A lower bound worked in full for H₂CB, (3e, 3o)

The model geometry is planar C2v, with these bond lengths in Å: B–C 1.39; each C–H 1.10. Angle: H1–C–H2 117°. H is the Coulomb Hamiltonian of 3 electrons in the 3 natural orbitals of a ²A₁ CASSCF/cc-pVDZ solution, with 5 inner orbitals (4 a₁, 1 b₂) kept full.

Orbitals (C2v labels; main atomic weights):
1 (b₁): π(B–C); C 2p 55%, B 2p 45%
2 (a₁): on B; B 2p 53%, B 2s 44%
3 (b₁): π*(B–C); B 2p 55%, C 2p 45%

With E_pq = Σ_σ a†_pσ a_qσ, and leaving out the constant energy of the nuclei and inner orbitals, H = Σ h_pq E_pq + ½ Σ (pq|rs)(E_pq E_rs − δ_qr E_ps). The integrals below, rounded to whole millihartrees (mEh), define this finite model, whose lower bounds say nothing about the continuum. Those not related to them by permutation symmetry are zero.
h₁₁ = −1078, h₂₂ = −1097, h₃₃ = −826, h₁₃ = −28
(11|11) = 425, (22|22) = 537, (33|33) = 433, (11|22) = 330, (11|33) = 415, (22|33) = 376
(12|12) = 19, (13|13) = 118, (23|23) = 43
(11|13) = −40, (12|23) = 25, (13|22) = 87, (13|33) = −20

Enclose its lowest doublet energy E by a trial state and a certificate short enough to check.

Energy bounds are rounded outwards (lower ones down, upper ones up), and floors on eigenvalues and the certificate's constant are rounded down. Gaps come from the printed energies.

The determinant Φ with occupations |210⟩ has E₀ = 2h₁₁ + h₂₂ + (11|11) + 2(11|22) − (12|12) = −2187. These orthogonal functions have its spin:
E₃₁²Φ/2, with coupling to Φ (13|13) = 118, lies −2h₁₁ + 2h₃₃ − (11|11) + (33|33) − 2(11|22) + 2(22|33) + (12|12) − (23|23) = 580 above it
E₂₁E₃₂Φ, with squared norm 2 and coupling to Φ −h₁₃ − (11|13) + 2(12|23) − (13|22) = 31
On Φ and these, H − E₀ has the lower triangle [0; 118, 580; 31, −64, 491]. The coefficients 1, −0.2, −0.08 give E ≤ −2187 − 27.8656/1.0528 ≤ −2213.46. Full CI, which is numerically exact, gives E ≤ −2215.310, so the correlation energy E₀ − E is 28.310 mEh.

On 3 electrons, H is a sum over pairs of K = (h + h′)/2 + v, where h and h′ act on the pair's two electrons and v is their repulsion. A doublet has on average 1.5 singlet and 1.5 triplet pairs. Each costs at least K's lowest eigenvalue for its spin (the D condition). The normalized pair 11 has 2×(−1078)/2 + 425 = −653.0, and 12 has (−1078 − 1097)/2 + 330 ± 19. Here are K's blocks, as rounded lower triangles, each with a floor on its eigenvalues that was proved by exact elimination.
Singlet 11, 13, 22, 33: [−653.0; −76.4, −419.0; 19.0, 35.4, −560.0; 118.0, −48.1, 43.0, −393.0] ≥ −710.0
Singlet 12, 23: [−738.5; 98.0, −542.5] ≥ −779.1
Triplet 12, 23: [−776.5; −48.0, −628.5] ≥ −790.8
Triplet 13: −655.0
So E ≥ −1.5×779.1 − 1.5×790.8 ≥ −2354.9, a gap of 493% of the correlation energy.

Holes give the Q condition. The full shell has the Fock elements F₁₁ = −1078 + 425 + 2×330 − 19 + 2×415 − 118 = 700, F₂₂ = −1097 + 537 + 2×330 − 19 + 2×376 − 43 = 790, F₃₃ = −826 + 433 + 2×415 − 118 + 2×376 − 43 = 1028 and F₁₃ = 61, and the energy tr(h + F) = −483. Its 3 holes have −F for h and the same repulsion, and form 1.5 singlet and 1.5 triplet pairs.
Singlet 11, 13, 22, 33: [−275.0; −99.7, −331.0; 19.0, 35.4, −253.0; 118.0, −71.4, 43.0, −595.0] ≥ −643.1
Singlet 12, 23: [−396.0; 81.5, −490.0] ≥ −537.1
Triplet 12, 23: [−434.0; −31.5, −576.0] ≥ −582.7
Triplet 13: −567.0
So E ≥ −483 − 1.5×643.1 − 1.5×582.7 = −2321.7, a gap of 376%.

Subtracting squares first does better. Let γ_pq = ⟨E_pq⟩ and Γ_pq,rs = Σ_στ ⟨a†_pσ a†_qτ a_sτ a_rσ⟩ = Γ_qp,sr = Γ_rs,pq in a real state, so that ⟨H⟩ = Σ h_pq γ_pq + ½ Σ (pr|qs) Γ_pq,rs. ‖B‖² is ⟨B†B⟩ summed over any spin components, P†_pq = a†_p↑a†_q↓ + a†_q↑a†_p↓ (one term if p = q), and σ_pq = a†_p σ a_q with Pauli's matrices.
s₁ = ‖P†₁₁ − 0.43P†₁₃ + 0.21P†₃₃‖² = 1.4139 − 1.1849γ₁₁ − 0.229γ₃₃ + 1.0406γ₁₃ + 0.5Γ₁₁,₁₁ + 0.1849Γ₁₃,₁₃ + 0.1849Γ₁₃,₃₁ + 0.02205Γ₃₃,₃₃ − 0.86Γ₁₁,₁₃ + 0.21Γ₁₁,₃₃ − 0.1806Γ₁₃,₃₃
s₂ = ‖σ₁₃ + 0.24σ₁₁ − 0.2σ₃₁ − 0.15σ₂₂‖² = 0.2928γ₁₁ + 0.0675γ₂₂ + 3γ₃₃ + 1.44γ₁₃ − 0.1728Γ₁₁,₁₁ + 0.072Γ₁₂,₁₂ + 0.144Γ₁₂,₂₁ − 2.08Γ₁₃,₁₃ − 1.04Γ₁₃,₃₁ − 0.0675Γ₂₂,₂₂ − 1.152Γ₁₁,₁₃ + 1.2Γ₁₁,₃₃ + 0.48Γ₁₂,₂₃ + 0.24Γ₁₂,₃₂
s₃ = ‖P†₂₂ + 0.08P†₁₁‖² = 1.0064 − 0.0064γ₁₁ − γ₂₂ + 0.0032Γ₁₁,₁₁ + 0.5Γ₂₂,₂₂ + 0.08Γ₁₁,₂₂

In ⟨H⟩ − 128.9s₁ − 60.3s₂ − 123s₃, these coefficients change:
constant: −1.4139×128.9 − 1.0064×123 ≥ −306.04
γ₁₁: −1078 + 1.1849×128.9 − 0.2928×60.3 + 0.0064×123 ≈ −942.14
γ₂₂: −1097 − 0.0675×60.3 + 123 ≈ −978.07
γ₃₃: −826 + 0.229×128.9 − 3×60.3 ≈ −977.38
γ₁₃: −56 − 1.0406×128.9 − 1.44×60.3 ≈ −276.97
Γ₁₁,₁₁: 212.5 − 0.5×128.9 + 0.1728×60.3 − 0.0032×123 ≈ 158.08
Γ₁₂,₁₂: 330 − 0.072×60.3 ≈ 325.66
Γ₁₂,₂₁: 19 − 0.144×60.3 ≈ 10.32
Γ₁₃,₁₃: 415 − 0.1849×128.9 + 2.08×60.3 ≈ 516.59
Γ₁₃,₃₁: 118 − 0.1849×128.9 + 1.04×60.3 ≈ 156.88
Γ₂₂,₂₂: 268.5 + 0.0675×60.3 − 0.5×123 ≈ 211.07
Γ₃₃,₃₃: 216.5 − 0.02205×128.9 ≈ 213.66
Γ₁₁,₁₃: −80 + 0.86×128.9 + 1.152×60.3 ≈ 100.32
Γ₁₁,₂₂: 19 − 0.08×123 = 9.16
Γ₁₁,₃₃: 118 − 0.21×128.9 − 1.2×60.3 ≈ 18.57
Γ₁₂,₂₃: 50 − 0.48×60.3 ≈ 21.06
Γ₁₂,₃₂: 174 − 0.24×60.3 ≈ 159.53
Γ₁₃,₃₃: −40 + 0.1806×128.9 ≈ −16.72
Sharing each, unrounded, among its equal moments gives new integrals, and a new K.
Singlet 11, 13, 22, 33: [−625.98; −26.99, −286.29; 9.16, 35.36, −555.93; 18.57, −109.75, 43.00, −550.07] ≥ −630.30
Singlet 12, 23: [−624.13; 21.05, −558.73] ≥ −630.32
Triplet 12, 23: [−644.76; 0.01, −644.73] ≥ −644.77
Triplet 13: at least −600.05
So E ≥ −306.04 − 1.5×630.32 − 1.5×644.77 ≥ −2218.68, a gap of 12%, and with the short trial state −2218.68 ≤ E ≤ −2213.46.

What each square buys, with the weights optimized afresh each time:
square | E ≥ with those up to it | E ≥ with all but it
s₁ | −2226.8 | −2262.5
s₂ | −2226.0 | −2226.8
s₃ | −2218.7 | −2226.0

A semidefinite program over all squares of aa, a†a† and a†a (DQG) certifies −2217.76 (a gap of 8.7%, in 0.01 s). Adding T1 and T2′, the sums of two squares of cubic operators whose three-electron terms cancel, gives −2215.311 (exact but for rounding).